Weighted clusters for the spin-1/2 Heisenberg model on the bond-decorated hexagonal close-packed lattice, J = (1, 0.5)

Spins 1/2 sit on the infinite hexagonal close-packed lattice with an extra site on every bond. Its 3D cell has 14 sites (A1, A2, B1 to B6, C1 to C6), and B3(0,1,0) is B3 shifted by (0,1,0) cells. Each cell's 24 bonds form two symmetry classes:
class 1, J₁ = 1: A1–B3, A1–B3(0,1,0), A1–B4, A1–B4(1,1,0), A1–B6, A1–B6(−1,0,0), A2–B1, A2–B1(−1,0,0), A2–B2, A2–B2(1,1,0), A2–B5, A2–B5(0,−1,0) (making sheets)
class 2, J₂ = 0.5: A1–C1, A1–C2, A1–C3, A1–C4, A1–C5, A1–C6(−1,0,0), A2–C1(0,−1,1), A2–C2, A2–C3(1,0,1), A2–C4(0,−1,0), A2–C5(0,0,1), A2–C6 (making a connected net)
H = Σ J Sᵢ·Sⱼ counts each bond once, with ħ = 1. Bound the ground-state energy per site, e.

Bounds are rounded outwards (lower ones down, upper ones up). Gaps and percentages come from the printed numbers.

Let c₁, c₂ be the means of ⟨S·S⟩ over each class. Then e = (6/7)c₁ + (3/7)c₂. Adding angular momenta shows 6c₁ ≥ −2 on a six-arm star (A1, B3, B4, B6, B3(0,1,0), B6(−1,0,0), B4(1,1,0)) and 6c₁ + 6c₂ ≥ −7/2 on a twelve-arm star. Multiplying by 1/14 and 1/14 and summing gives e ≥ −0.3929.

Any state bounds e from above. These repeat a unit along the given cell vectors, perhaps with commuting or disjoint gates on top, so that interval arithmetic can evaluate them on the infinite lattice.
optimized unit | repeated by | e ≤
14 unentangled spins | (1,0,0) (0,1,0) (0,0,1) | −0.3214
14 spins with 24 commuting gates exp(−iθSᶻSᶻ), one a bond, in local axes | (1,0,0) (0,1,0) (0,0,1) | −0.3753
two 14-site clusters | (1,2,0) (1,0,0) (0,0,1) | −0.3536
one 14-site cluster joined by two 4-site gates | (1,0,0) (0,1,0) (0,0,1) | −0.3721

For Anderson's cluster bound, spread one cell's total couplings, 12 for c₁ and 6 for c₂, over the matching terms in a cluster, to make an operator W. Averaged over its symmetry copies, ⟨W⟩ = 14e in the ground state, so e ≥ λ/14 for its lowest eigenvalue λ. The weights can be tuned, and other terms added with weights that cancel over equivalent places, since neither changes that average. These are six of 50 clusters tried with tuned weights, each the best trade-off of bound and simplicity in its size range, except IV, picked as a weaker contrast:
I, a class-1 bond with four of its twelve neighbours: A1, B3, B4, B6, C2, C5
II, a class-1 bond with six of its twelve neighbours: A1, B3, B4, B6, B4(1,1,0), C2, C5, B6(−1,0,0)
III, A1 with ten of its twelve neighbours: A1, B3(0,1,0), B3, C1, C4, B4, B4(1,1,0), B6(−1,0,0), B6, C2, C5
IV, a class-1 hexagon with six of its 30 neighbours: A1, B3, A1(0,−1,0), B6(−1,−1,0), A1(−1,−1,0), B4, C1, C4, C2(0,−1,0), C5(0,−1,0), C3(−1,−1,0), C6(−2,−1,0)
V, A1 with its twelve neighbours: A1, B3, B4, B6, B3(0,1,0), B6(−1,0,0), B4(1,1,0), C1, C2, C3, C4, C5, C6(−1,0,0)
VI, a class-1 bond with its twelve neighbours and two further sites: A1, B3, B4, B6, B4(1,1,0), C2, C5, B6(−1,0,0), C3, C6(−1,0,0), A1(0,−1,0), B3(0,1,0), C1, C4, B6(−1,−1,0), A1(−1,−1,0)

The table has certified lower bounds on e, with the number of free weights in brackets. The gap is from a row's best bound to the best trial state's energy, relative to that energy's magnitude, 0.3753.
cluster | sites | bonds by class | equal weights | tuned weights | added pair terms | added four-site terms | gap | seconds
I | 6 | 3+2 | −0.4529 | −0.4529 (2) | −0.4529 (3) | −0.4529 (6) | 21% | <0.1
II | 8 | 5+2 | −0.4145 | −0.4145 (4) | −0.4145 (12) | −0.4145 (57) | 10% | 0.1
III | 11 | 6+4 | −0.3871 | −0.3871 (2) | −0.3871 (10) | −0.3871 (114) | 3.1% | 0.4
IV | 12 | 6+6 | −0.4764 | none free | none free | none free | 27% | <0.1
V | 13 | 6+6 | −0.3814 | none free | none free | none free | 1.6% | 0.1
VI | 16 | 10+6 | −0.4264 | −0.3813 (5) | −0.3796 (22) | not run | 1.1% | 22
On VI, tuned weights close 88% of the gap from −0.4264 and added pair terms 3.3%. The 11 sites of III beat the 12 of IV by 0.0893.

Number the sites of V from 1 to 13. Equal weights put 2 for c₁ on 1–2, 1–3, 1–4, 1–5, 1–6, 1–7; 1 for c₂ on 1–8, 1–9, 1–10, 1–11, 1–12, 1–13. For total Sᶻ = 7/2, 9/2, 11/2, 13/2, W's lowest levels are −5.3394, −5.3394, −5.3394, 4.5000, and no other sector goes below the least of them. Interval Cholesky factorization proves W ≥ −5.3394, so e ≥ −0.3814.

The best lower bound is the table's entry for VI with added pair terms, whose certificate isn't printed. So −0.3796 ≤ e ≤ −0.3753, which is 0.0539 to 0.0582 below the unentangled state's −0.3214. Quantum Monte Carlo on 2016 sites at temperature 1/40 gives an uncertified −0.3765 ± 0.0001, 72% of the way from the lower bound to the upper.
uncertified mean | optimum of cluster VI | best trial state | difference × coefficient in e
c₁ | −0.3130 | −0.3067 | 0.0054
c₂ | −0.2598 | −0.2625 | −0.0012
The last column adds up to 0.0042, which differs from cluster VI's gap of 0.0043 owing to rounding.

Reusing cluster V, without added terms, at other values of J₂ gives these bounds, beside its uncertified means:
J₂ | e ≥ | c₁ | c₂
−0.1 | −0.3063 | −0.33 | 0.24
0.1 | −0.3020 | −0.33 | −0.20
0.3 | −0.3393 | −0.33 | −0.23
0.7 | −0.4271 | −0.31 | −0.27
0.9 | −0.4753 | −0.30 | −0.29
1.3 | −0.5766 | −0.28 | −0.30
Used as a trial state at another J₂, the original ground state has energy e + ((6/7)c₂)(J₂ − 0.5), which can't be below that row's bound. Since e ≤ −0.3753, J₂ = 0.9 gives c₂ ≥ (−0.4753 + 0.3753)/(12/35) ≥ −0.292 and J₂ = 0.1 gives c₂ ≤ (−0.3020 + 0.3753)/(−12/35) ≤ −0.213.